The Hartree–Fock weight in hydrazine, from energy moments

Hydrazine, H₄N₂, has the SMILES NN, whose order numbers its heavy atoms. The conformer taken has these (x, y, z) in Å and their images under x → −x and (y, z) → (−y, −z): N1 (0, −0.10, −0.74), H on N1 (0.80, 0.46, −1.05). Ĥ is the Coulomb Hamiltonian of 10 electrons (8 more are frozen) in 8 orbitals: 1au² 3ag² 1bg² 3bu² 4ag² of Hartree–Fock (RHF) in cc-pVDZ, and the span of their 3 most occupied MP2 natural virtuals. Its rounded integrals define a finite-basis problem, not the continuum one. Energies are in mEh, with totals counted from E(RHF) = −111.180 Eh. The Fock levels are 1au −684 (39% on H), 3ag −571, 1bg −556 (47% on H), 3bu −536, 4ag −360, 4bu 545, 2bg 679 (53% on H) and 2au 687 (61% on H). Percentages are uncertified weights of orbitals on atoms (all H together) and, below, of vectors in excitations i → a of the RHF determinant (only the largest are listed).

ψ is the lowest of 312 ¹Ag states (in C₂h), with energy E₀. Bound w = |⟨Φ|ψ⟩|², for the RHF determinant Φ, from its Lanczos coefficients a_k (diagonal) and b_k, which encode its energy moments, and a sharp floor under the second level. Bounds are rounded outwards. Widths are taken from the printed bounds; other table entries, intermediate steps and diagnostics use unrounded values.

As exceptions, (V/D)², the share of the variance and the share of the slack come from the printed numbers.

The second ¹Ag level (91% 3bu → 4bu), rounded down, is β = 549. A verified Cholesky factorization of Ĥ − β plus a rank-one term proves that only ψ lies below it (this step needs the whole matrix, and is not timed below). So w is Φ's whole weight below 549. These are the heaviest excitations in ψ, each with the norm V and mean energy D of its part of ĤΦ, and the first-order weight (V/D)² (all uncertified):
excitation | coupling V | energy D | (V/D)² | weight in ψ
3ag² → 4bu² | 141 | 1466 | 0.0093 | 0.0072
1au 1bg → 2bg 2au | 140 | 2262 | 0.0038 | 0.0056
1au 3ag → 4bu 2bg | 120 | 1921 | 0.0039 | 0.0029
3ag 4ag → 4bu² | 63 | 1197 | 0.0028 | 0.0023
3ag 1bg → 4bu 2au | 99 | 1797 | 0.0030 | 0.0023

Their V² make up 68% of the variance, b₁² = 316.28². With a₁ = 0, Cantelli's inequality gives w ≥ 549²/(549² + 316.28²) ≈ 0.750. Next, a₂ = 1828.49, so the Ritz values are 914.245 ∓ √(914.245² + 316.28²) = −53.16 and 1881.65. As E₀ is below the first, averaging (Ĥ − 1881.65)² in Φ gives w ≤ (316.28² + 1881.65²)/1934.81² ≈ 0.973 (Gauss). For the other side, the pivots of the Lanczos matrix minus β start from d₁ = −549, with d₂ = 1828.49 − 549 + 316.28²/549 = 1461.7. Closing the chain with a* = β + b₂²/d₂ = 549 + 464.33²/1461.7 = 696.5 makes β an eigenvalue, with the levels −62.3, 549 and 2038.3 (Gauss–Radau) and the lowest eigenvector (1, −0.1969, 0.1205). No spectrum with these moments has less weight below β (Chebyshev–Markov–Stieltjes), so w ≥ 1/(1 + 0.1969² + 0.1205²) ≈ 0.949.

Repeating this for 7 steps (1 ms to find a_k and b_k), the lowest levels also enclose E₀ (Lehmann, Ritz). The last column uses the uncertified w = 0.96839:
k | a_k | b_k | d_k | a* | E₀ ≥ | E₀ ≤ | w ≥ | w ≤ | width/(1 − w)
1 | 0 | 316 | −549 | 367 | −182.3 | 0 | 0.750 | 1 | 7.9
2 | 1828 | 464 | 1462 | 697 | −62.3 | −53.1 | 0.949 | 0.973 | 0.76
3 | 2830 | 1031 | 2134 | 1048 | −56.5 | −55.2 | 0.9658 | 0.9696 | 0.12
4 | 2459 | 1047 | 1412 | 1326 | −55.91 | −55.67 | 0.96777 | 0.96874 | 0.031
5 | 3672 | 1438 | 2346 | 1431 | −55.787 | −55.740 | 0.96830 | 0.96854 | 0.0076
6 | 2587 | 1332 | 1157 | 2082 | −55.774 | −55.759 | 0.968373 | 0.968457 | 0.0027
7 | 2842 | 1147 | 759 | 2283 | −55.7720 | −55.7685 | 0.968384 | 0.968409 | 0.00079

At k = 3, 68% of the slack is in the lower bound, whose spectrum puts 0.0062 at 549. The true second level has 0.00052, and the heaviest excited levels have 0.0030 at 1783 (20% 1bg² → 2bg²), 0.0069 at 1907 (27% 1au 1bg → 2bg 2au) and 0.0026 at 2058 (35% 1au 1bg → 2bg 2au), uncertified. Lowering β to 247 or 65 would leave w ≥ 0.958 or 0.914. Knowing E₀ = −55.77 would give Eckart's w ≥ 549/604.77 ≈ 0.907, and Gordon's w ≤ 1/(1 + (55.77/316.28)²) ≈ 0.970, and then [0.9657, 0.9688] at k = 2, [0.96802, 0.96847] at k = 3 and [0.968334, 0.968423] at k = 4.

Varying N1–N2 (moving its two sides rigidly), with new orbitals each time:
N1–N2 | b₁ | a₂ | b₂ | β | w ≥ (Cantelli) | w at k = 2 | w later | heaviest excitation
1.30 Å | 302 | 1952 | 454 | 777 | 0.868 | [0.966, 0.978] | [0.9738, 0.9756] at k = 3 | 0.56% 1au 1bg → 2au 2bg
1.49 Å | 316 | 1828 | 464 | 549 | 0.750 | [0.949, 0.973] | [0.9658, 0.9696] at k = 3 | 0.72% 3ag² → 4bu²
1.60 Å | 323 | 1746 | 498 | 435 | 0.644 | [0.927, 0.969] | [0.9603, 0.9628] at k = 4 | 0.94% 3ag² → 4bu²
1.80 Å | 332 | 1601 | 574 | 269 | 0.396 | [0.844, 0.962] | [0.9412, 0.9442] at k = 5 | 1.3% 3ag 4ag → 4bu²

So w falls at each step from 1.30 Å to 1.80 Å.